A four-state model of the dipole moment μ_z of selenophene, bounded by hand

Selenophene, C₄H₄Se, is the planar ring Se–CH–CH–CH–CH, numbered 1 to 5 in that order. The ring atoms lie on a circle in the yz plane, with z pointing from its centre to Se1 and numbers increasing from +z towards +y, and outside bonds are radial. Its bonds, and their symmetric copies, are Se1–C2 = 1.86, C2–C3 = 1.38, C3–C4 = 1.43 and C–H = 1.09 Å. Take the Coulomb Hamiltonian Ĥ of 6 π electrons (56 more are frozen) in 5 orbitals: π₁² π₂² π₃² of Hartree–Fock (RHF) in cc-pVDZ, and the 2 virtual π combinations closest to the STO-3G space. A is the dipole moment μ_z, Σqz over all charges q, about the centre of nuclear charge (in D).

Keep only the RHF determinant Φ and the normalized parts π₂² → π₄² of ĤΦ, π₃ → π₄ of AΦ and π₁ π₂ → π₄ π₅ of ĤΦ. In that order, rounding defines a finite model. With rows separated by semicolons, the energy above Φ's, in 0.01 Eh, is
H = [0, 8, 0, 9; 8, 58, 0, −15; 0, 0, 34, −5; 9, −15, −5, 103],
and A = −0.847 + 0.1B, with
B = [0, 0, 48, 0; 0, −17, 0, 0; 48, 0, 26, 0; 0, 0, 0, 24].
Enclose ⟨B⟩ in the lowest eigenvector ψ of H, whose eigenvalue is E₀. Bounds are rounded outwards.

The bounds on s² and 2sΔ, and the second proof's energy U, are rounded up before they are used. Widths and the percentage come from the printed numbers.

Without its first row and column, H has Gershgorin discs that start at 58 − 15 = 43, 34 − 5 = 29 and 103 − 15 − 5 = 83. By interlacing, its second eigenvalue is at least β = 29. The discs of B give −48 ≤ B ≤ 74. A trial vector with mean energy U and variance σ² is within an angle of ψ whose sine s obeys s² ≤ σ²/(σ² + (β − U)²). If B has mean b and variance Δ² in it, splitting ψ along and across it gives b − 2sΔ − s²(b + 48) ≤ ⟨B⟩ ≤ b + 2sΔ + s²(74 − b).

Φ itself has U = b = 0, σ² = 8² + 9² = 145 and Δ² = 48² = 2304. So s² ≤ 145/(145 + 29²) ≈ 0.148, 2sΔ ≤ 37.0, and ⟨B⟩ lies in [−45, 48].

First-order perturbation theory gives (1, −8/58, 0/34, −9/103), and 20 times that rounds to v = (20, −3, 0, −2). Then v·v = 413, Hv = (−42, 16, 10, 19) and Bv = (0, 51, 960, −48), so U = −926/413 ≈ −2.242131, σ² = 2481/413 − U² ≈ 0.98011, b = −57/413 ≈ −0.138 and Δ² = 926505/413 − b² ≈ 2243. So s² ≤ 0.98011/(0.98011 + 31.242²) ≈ 0.00101, 2sΔ ≤ 3.02, and ⟨B⟩ lies in [−3.3, 3.0].

Correcting each entry but the first by its residual over H_ii − U gives (20, −3 − 9.3/60.2, −10/36.2, −2 − 14.5/105.2), and 5 times that rounds to v = (100, −16, −1, −11). Then v·v = 10378, Hv = (−227, 37, 21, 12) and Bv = (−48, 272, 4774, −264), so U = −23445/10378 ≈ −2.2591058, σ² = 53483/10378 − U² ≈ 0.049939, b = −11022/10378 ≈ −1.062 and Δ² = 22937060/10378 − b² ≈ 2209. So s² ≤ 0.049939/(0.049939 + 31.259²) ≈ 5.12×10⁻⁵, 2sΔ ≤ 0.673, and ⟨B⟩ lies in [−1.8, −0.3].

A second proof needs no gap. If H + λB − L is positive, its mean in ψ gives λ⟨B⟩ ≥ L − E₀ ≥ L − U, with U = −2.2591 from the last v. Each L is just under the lowest eigenvalue of H + λB, found numerically, at the best of 12 round λ of each sign. For λ = 0.005 and L = −2.2694 that matrix is [2.2694, 8, 0.24, 9; 8, 60.1844, 0, −15; 0.24, 0, 36.3994, −5; 9, −15, −5, 105.3894]. Eliminating from the last row up, exactly but shown rounded, leaves [1.50082, 9.28096, 0.66699; 9.28096, 58.04946, −0.71165; 0.66699, −0.71165, 36.16218], then [1.48852, 9.29409; 9.29409, 58.03546], and finally 1.48852 − 9.29409²/58.03546 ≈ 0.0001. All pivots are positive, so ⟨B⟩ ≥ (−2.2694 + 2.2591)/0.005 = −2.06.

For λ = −0.005 and L = −2.2541 that matrix is [2.2541, 8, −0.24, 9; 8, 60.3391, 0, −15; −0.24, 0, 36.1241, −5; 9, −15, −5, 105.1341]. Eliminating from the last row up, exactly but shown rounded, leaves [1.48366, 9.28407, 0.18802; 9.28407, 58.19898, −0.71337; 0.18802, −0.71337, 35.88631], then [1.48267, 9.28781; 9.28781, 58.1848], and finally 1.48267 − 9.28781²/58.1848 ≈ 9×10⁻⁵. All pivots are positive, so ⟨B⟩ ≤ (−2.2541 + 2.2591)/(−0.005) = −1.

The second proof's interval is 1.4 times narrower than the first proof's best. Together they put ⟨B⟩ in [−1.8, −1], and this model's ⟨A⟩ in [−1.027, −0.947] D. Diagonalization (uncertified) gives E₀ = −2.2601, a second eigenvalue of 33.6 against β = 29, and ⟨B⟩ = −1.529, of whose size the width is 52%. With all ¹A₁ states of these orbitals, ⟨A⟩ would be −1.01; the bounds cover neither the truncation nor the rounding.